Choosing moments to bound the energy of an acyclic C₁₁H₁₃ anion in the Hubbard model

The neutral parent is C₁₁H₁₃, with the SMILES [CH2]C=C(C=C)C=C(C=C)C=C. Its 11 carbons, numbered in that order, have one π orbital each, and the 10 bonds are 1–2–3–4–5, 6–7–8–9, 10–11, 3–6 and 7–10. The Hamiltonian is H = −t Σ hᵢⱼ + U Σ nᵢ↑nᵢ↓, where hᵢⱼ = Σσ (c†ᵢσ cⱼσ + h.c.) hops along a bond. Here t = 1 and U = 4, so energies are in units of t.

E₀ is the lowest energy of this finite lattice model with 12 π electrons. Which of nine families of constraints raise a lower bound on it most cheaply?

Bounds are rounded outwards (lower ones down, upper ones up). Unless stated otherwise, gaps and percentages come from the printed numbers.

The Hückel levels are ±2.136, ±1.732, ±1 (twice), ±0.662 and 0, so 12 free electrons close a shell below a gap of 0.662, at a total of −13.06. With the interaction, the best determinant found, which breaks spin symmetry with |n↑ − n↓| up to 0.86, gives E₀ ≤ −1.5184, and a Lanczos vector of spin 0 over 213,444 determinants gives E₀ ≤ −3.1527. Their difference, 1.6343, serves as the correlation energy.

A ground state makes the matrix ⟨A†B⟩ positive semidefinite for A, B in any list of operators, and has ⟨A†(Σnᵢ − 12)⟩ = 0, so the least ⟨H⟩ under these conditions is a lower bound. The first list has 1, cᵢσ, nᵢ, nᵢ↑nᵢ↓, cᵢ↑cᵢ↓, the spins Sᵢ and their adjoints. Averaging over spin rotations and the eight permutations of the atoms that preserve H leaves 108 unknown moments, and the bound is −9.0600. No state has the optimal moments found. They make atom 2 empty, single and double with probabilities p₀ = 0.0000, p₁ = 0.9997 and p₂ = 0.0003, for which Cauchy–Schwarz limits √(⟨h₁₂⟩² + ⟨h₂₃⟩²) to √(8p₁)(√p₀ + √p₂) = 0.05, yet they have √(1.720² + 0.935²) = 1.96.

At atom 3 the equations of motion are
  [c₃↑, H] = −c₂↑ − c₄↑ − c₆↑ + 4n₃↓c₃↑,
  [n₃↓c₃↑, H] = 4n₃↓c₃↑ − (n₃↓c₂↑ − S⁻₃c₂↓ + c†₂↓c₃↑c₃↓) − (n₃↓c₄↑ − S⁻₃c₄↓ + c†₄↓c₃↑c₃↓) − (n₃↓c₆↑ − S⁻₃c₆↓ + c†₆↓c₃↑c₃↓).
They suggest some of these nine candidates, each taken together with adjoints, spin-rotated images and i ↔ j:
- Hubbard operators: nᵢ↓cᵢ↑ on the 11 atoms
- bond hops: c†ᵢσ cⱼσ′ on the 10 bonds
- spin-dressed electrons: Sᶻᵢcⱼ↑ + S⁻ᵢcⱼ↓ on the 10 bonds
- pair-dressed holes: c†ⱼ↓cᵢ↑cᵢ↓ on the 10 bonds
- electron triples: cᵢ↑cᵢ↓cⱼ↑ on the 10 bonds
- exchange operators: Sᵢ·Sⱼ on the 10 bonds
- distant spin dressings: Sᶻᵢcₖ↑ + S⁻ᵢcₖ↓ on the 11 pairs i, k two bonds apart
- three-site density matrices: ρ ⪰ 0 on the 11 connected triples
- four-site density matrices: ρ ⪰ 0 on the 14 connected sets of four

Each round tries every candidate left. The table gives the share of the remaining gap that it closes, and in brackets the moments that it adds. Of those that close at least 2% and a third of the round's largest share, the best per added moment is kept. A row ends when its family is kept. We stop after six rounds. Figures for sets whose bounds aren't printed use unrounded values.

candidate | round 1 | round 2 | round 3 | round 4 | round 5 | round 6
Hubbard operators | 84% (40)
bond hops | 81% (107) | 8% (101) | 5% (91) | 0.3% (71) | 0.1% (65) | 0.3% (65)
spin-dressed electrons | 0% (88) | 55% (117)
pair-dressed holes | 57% (83) | 9% (115) | 8% (169) | 17% (133) | 17% (181)
electron triples | 0% (59) | 0% (53) | <0.1% (49) | 1% (29) | 0.1% (29) | 1% (29)
exchange operators | 0% (50) | 0% (50) | <0.1% (50) | 0% (34) | 0% (34) | 0% (34)
distant spin dressings | 0% (95) | 34% (122) | 31% (184) | 23% (172)
three-site density matrices | 85% (239) | 55% (220) | 47% (184)
four-site density matrices | 95% (2838) | 84% (2810) | 72% (2738) | 48% (2554) | 47% (2485) | 45% (2415)

round | added | moments | largest block | seconds for the kept set | E₀ ≥ | gap/correlation energy
1 | Hubbard operators | 148 | 8 | 0.1 | −4.1213 | 59%
2 | spin-dressed electrons | 265 | 14 | 0.2 | −3.5882 | 27%
3 | three-site density matrices | 449 | 14 | 0.5 | −3.3848 | 14%
4 | distant spin dressings | 621 | 20 | 1 | −3.3323 | 11%
5 | pair-dressed holes | 802 | 26 | 1.6 | −3.3010 | 9.1%
6 | four-site density matrices | 3217 | 26 | 46 | −3.2347 | 5.0%

The spin-dressed electrons work together with the Hubbard operators: they raise the bound by under 0.001 in round 1, but by 0.5331 in round 2. Once the Hubbard operators are in, the gain from four-site density matrices falls from 5.633 to 0.816. Leaving one family out of the final set multiplies its gap by 1.48 (Hubbard operators), 1.54 (spin-dressed electrons), 1.00 (three-site density matrices), 1.30 (distant spin dressings), 1.17 (pair-dressed holes) and 1.81 (four-site density matrices).

Here are some uncertified moments of the optima found, beside the symmetry-averaged trial state's. Spin correlations are left out where the energy needn't fix them yet.

moment | round 1 | round 2 | round 6 | trial state
⟨n₁⟩ | 1.063 | 1.063 | 1.067 | 1.067
⟨n₂⟩ | 1.100 | 1.078 | 1.070 | 1.067
⟨n₃⟩ | 1.135 | 1.153 | 1.165 | 1.176
⟨n₆⟩ | 1.079 | 1.130 | 1.121 | 1.113
⟨n₁↑n₁↓⟩ | 0.108 | 0.116 | 0.124 | 0.126
⟨n₂↑n₂↓⟩ | 0.169 | 0.157 | 0.156 | 0.154
⟨n₃↑n₃↓⟩ | 0.200 | 0.229 | 0.248 | 0.258
⟨n₆↑n₆↓⟩ | 0.130 | 0.189 | 0.201 | 0.200
⟨h₁₂⟩ | 1.293 | 1.265 | 1.286 | 1.313
⟨h₂₃⟩ | 0.893 | 0.885 | 0.811 | 0.779
⟨h₃₆⟩ | 0.967 | 0.972 | 1.060 | 1.062
⟨S₁·S₂⟩ | – | −0.474 | −0.483 | −0.499
⟨S₂·S₃⟩ | – | −0.206 | −0.144 | −0.126
⟨S₃·S₆⟩ | – | −0.226 | −0.232 | −0.233

The mean occupations per one-electron orbital, each rounded on its own, are:

level | round 1 | round 2 | round 6 | trial state
−2.136 | 1.997 | 1.910 | 1.876 | 1.877
−1.732 | 1.958 | 1.885 | 1.862 | 1.862
−1.000 | 1.774 | 1.772 | 1.767 | 1.758
−0.662 | 1.688 | 1.748 | 1.777 | 1.760
0.000 | 1.235 | 1.506 | 1.670 | 1.753
0.662 | 0.573 | 0.522 | 0.390 | 0.334
1.000 | 0.357 | 0.294 | 0.284 | 0.283
1.732 | 0.172 | 0.172 | 0.188 | 0.191
2.136 | 0.118 | 0.125 | 0.134 | 0.142

With the multipliers checked in interval arithmetic, the families kept give −3.2347 ≤ E₀ ≤ −3.1527. For other values of U, here is the bracket with the first list and Hubbard operators, and the share of it that one more family closes. Families that would need 1800 moments or more in the original model are left out.

U | 1 | 2 | 8 | 16
E₀ ≤ | −9.998 | −7.369 | 2.951 | 12.337
E₀ ≥ | −10.154 | −7.828 | 1.520 | 10.676
bond hops | 4% | 9% | 4% | 2%
spin-dressed electrons | 59% | 58% | 55% | 58%
pair-dressed holes | 13% | 11% | 5% | 3%
electron triples | 0% | 0% | 0% | 0%
exchange operators | 0% | 0% | 0% | 0%
distant spin dressings | 44% | 38% | 34% | 32%
three-site density matrices | 37% | 46% | 68% | 83%